Order of two Bloch levels at Γ in an orthorhombic lattice with space group Pba2

A particle in the infinite continuum has H = −∇² + V, with

V = −0.2 C₁ − 0.3 C₂ + 0.3 C₃ − 0.1 C₄
C₁ = sin z
C₂ = cos x cos y
C₃ = cos x cos y cos z
C₄ = sin 2x sin y

The coordinates are the phases bᵢ·r of the cell's reciprocal basis, so ∇² = ∂x² + 0.75∂y² + 1.25∂z², with energies in units of ħ²b₁²/2m. Reciprocal vectors G = (h, j, l) have integer entries, and |G|² = h² + 0.75j² + 1.25l².

At Bloch vector k = (0, 0, 0), sector A is even under (x, y, z) → (−x, −y, z), and odd under (−x + π, y + π, z). Sector B is odd under (−x + π, y + π, z) and (−x, −y, z). Bound their lowest levels, E_A and E_B, and Δ = E_B − E_A.

Bounds are rounded outwards (lower ones down, upper ones up). Percentages and bounds on Δ come from the printed numbers.

Term by term V ≥ −(0.2×1 + 0.3×1 + 0.3×1 + 0.1×1) = −0.9, and subdividing the cell proves V ≥ v = −0.661.

Sector A has symmetrized waves of kinetic energy 0.75, 1, 1.75, …, of which 13 are needed.

function | kinetic energy t | mean square
f₁ = cos y | 0.75 | 1/2
f₂ = cos x | 1 | 1/2
f₃ = sin x sin y | 1.75 | 1/4
f₄ = cos y cos z | 2 | 1/4
f₅ = cos y sin z | 2 | 1/4
f₆ = cos x cos z | 2.25 | 1/4
f₇ = cos x sin z | 2.25 | 1/4
f₈ = cos x cos 2y | 4 | 1/4
f₉ = cos 2x cos y | 4.75 | 1/4
f₁₀ = cos x cos 2y cos z | 5.25 | 1/8
f₁₁ = cos 2x cos y cos z | 6 | 1/8
f₁₂ = sin 2x sin 2y | 7 | 1/4
f₁₃ = sin 3x sin y | 9.75 | 1/4

C₁f₁ = f₅
C₂f₁ = (1/2) f₂ + (1/2) f₈
C₃f₁ = (1/2) f₆ + (1/2) f₁₀
C₄f₁ = (1/2) f₁₂
Vf₁ = −0.15 f₂ − 0.2 f₅ + 0.15 f₆ − 0.15 f₈ + 0.15 f₁₀ − 0.05 f₁₂
C₁f₂ = f₇
C₂f₂ = (1/2) f₁ + (1/2) f₉
C₃f₂ = (1/2) f₄ + (1/2) f₁₁
C₄f₂ = (1/2) f₃ + (1/2) f₁₃
Vf₂ = −0.15 f₁ − 0.05 f₃ + 0.15 f₄ − 0.2 f₇ − 0.15 f₉ + 0.15 f₁₁ − 0.05 f₁₃

So f₁ has energy θ = 0.75, and squared couplings (after normalization) w₂ = 0.15² = 0.0225, w₅ = 0.2²/2 = 0.02, w₆ = 0.15²/2 = 0.01125, w₈ = 0.15²/2 = 0.01125, w₁₀ = 0.15²/4 = 0.005625 and w₁₂ = 0.05²/2 = 0.00125. Orthogonal to f₁ and f₂, H ≥ t + v ≥ 1.75 − 0.661 = 1.089. So E = 0.634 is a lower bound if the Schur complement of H − E on f₁ and f₂ is nonnegative. Each other function lowers that by at most the product of its couplings over t + v − E, which leaves 1/2 × [[a, b], [b, c]], with
a = 0.116 − 0.02/0.705 − 0.01125/0.955 − 0.01125/2.705 − 0.005625/3.955 − 0.00125/5.705 ≥ 0.07
c = 0.366 − 0.00125/0.455 − 0.01125/0.705 − 0.02/0.955 − 0.01125/3.455 − 0.005625/4.705 − 0.00125/8.455 ≥ 0.3217
b = −0.15
As a > 0 and ac ≥ b², E_A ≥ 0.634. From above, f₁ + u f₂ has energy (0.75 − 0.3 u + u²)/(1 + u²), and u = 0.47 gives E_A ≤ 0.680.

Sector B starts at t = 0.75, 1.75, 2, …, of which eleven are needed.

function | t | mean square
g₁ = sin y | 0.75 | 1/2
g₂ = sin y sin z | 2 | 1/4
g₃ = sin 2x | 4 | 1/2
g₄ = cos x sin 2y | 4 | 1/4
g₅ = sin 2x sin z | 5.25 | 1/4
g₆ = cos x sin 2y sin z | 5.25 | 1/8
g₇ = cos x sin 2y cos z | 5.25 | 1/8
g₈ = sin y cos 2z | 5.75 | 1/4
g₉ = sin 2x cos 2y | 7 | 1/4
g₁₀ = sin 2x cos 2y sin z | 8.25 | 1/8
g₁₁ = cos x sin 2y sin 2z | 9 | 1/8

C₁g₁ = g₂
C₂g₁ = (1/2) g₄
C₃g₁ = (1/2) g₇
C₄g₁ = (1/2) g₃ − (1/2) g₉
Vg₁ = −0.2 g₂ − 0.05 g₃ − 0.15 g₄ + 0.15 g₇ + 0.05 g₉
C₁g₂ = (1/2) g₁ − (1/2) g₈
C₂g₂ = (1/2) g₆
C₃g₂ = (1/4) g₁₁
C₄g₂ = (1/2) g₅ − (1/2) g₁₀
Vg₂ = −0.1 g₁ − 0.05 g₅ − 0.15 g₆ + 0.1 g₈ + 0.05 g₁₀ + 0.075 g₁₁

Here θ = 0.75, and w₂ = 0.2²/2 = 0.02, w₃ = 0.05² = 0.0025, w₄ = 0.15²/2 = 0.01125, w₇ = 0.15²/4 = 0.005625 and w₉ = 0.05²/2 = 0.00125. Keeping g₁ and g₂, with E = 0.7272 below 1.75 − 0.661:
a = 0.0228 − 0.01375/2.6118 − 0.005625/3.8618 − 0.00125/5.6118 ≥ 0.01585
c = 0.6364 − 0.006875/3.8618 − 0.005/4.3618 − 0.000625/6.8618 − (9/6400)/7.6118 ≥ 0.63319
b = −0.1
As a > 0 and ac ≥ b², E_B ≥ 0.7272. From above, g₁ + u g₂ has energy (0.75 − 0.2 u + u²)/(1 + 0.5 u²), and u = 0.16 gives E_B ≤ 0.7343.

So far 0.0472 ≤ Δ ≤ 0.1003, which already puts A lower. Now let P project on a sector's n functions of least kinetic energy, listed above or not. Ritz's upper bound ignores the rest. Schur's lower bound keeps the couplings to them, but lowers V to −0.661 among them. Aronszajn's lowers W = V + 0.661 ≥ 0 to WP(PWP)⁻¹PW, and also bounds the second level, which Temple's inequality needs.

sector | n | Ritz (upper) | Schur | Aronszajn | Temple | (upper − best lower)/splitting | time
A | 1 | 0.75 | 0.28 | 0.32 | −63.72 | 552% | 4 ms
A | 3 | 0.680 | 0.634 | 0.637 | 0.525 | 55% | 5 ms
A | 7 | 0.6559 | 0.6496 | 0.6497 | 0.6024 | 8.0% | 4 ms
A | 19 | 0.65077 | 0.65052 | 0.65052 | 0.64704 | 0.32% | 6 ms
A | 43 | 0.6505499 | 0.6505484 | 0.6505485 | 0.6505090 | 0.0018% | 9 ms
B | 1 | 0.750 | 0.711 | 0.713 | 0.630 | 47% | 4 ms
B | 4 | 0.7342 | 0.7272 | 0.7273 | 0.7129 | 8.9% | 4 ms
B | 9 | 0.7301 | 0.7282 | 0.7282 | 0.7226 | 2.4% | 5 ms
B | 20 | 0.72870 | 0.72846 | 0.72846 | 0.72735 | 0.31% | 6 ms
B | 47 | 0.72848826 | 0.72848804 | 0.72848804 | 0.72848514 | 0.00028% | 11 ms

Hence 0.07793814 ≤ Δ ≤ 0.07793976, and A is lower. Among all the levels at this k (uncertified), E_A is band 2 and E_B is band 3.

First-order perturbation theory gives Δ = 0, missing the splitting. Second order gives 0.75 − 0.0225/0.25 − 0.02/1.25 − 0.01125/1.5 − 0.01125/3.25 − 0.005625/4.5 − 0.00125/6.25 ≈ 0.63159 for A, which is provably too low, by about 24% of |Δ|. For B it gives 0.75 − 0.02/1.25 − 0.01375/3.25 − 0.005625/4.5 − 0.00125/6.25 ≈ 0.72832, which is provably too low, by about 0.22% of |Δ|.

Against E_A ≈ 0.650549, at n = 7 the Ritz value, 0.655851, is 0.005302 too high and the Schur bound, 0.649621, is 0.000928 too low. The omitted part of the state has mean kinetic energy 4.5 and mean potential −0.12 (uncertified), where the bound assumes −0.661. Giving every omitted function the least of their kinetic energies, 3, makes the Schur bound 0.643730, which multiplies its error by 7.3. Using the floor −0.9 instead makes the Schur bound 0.649102, which multiplies its error by 1.6.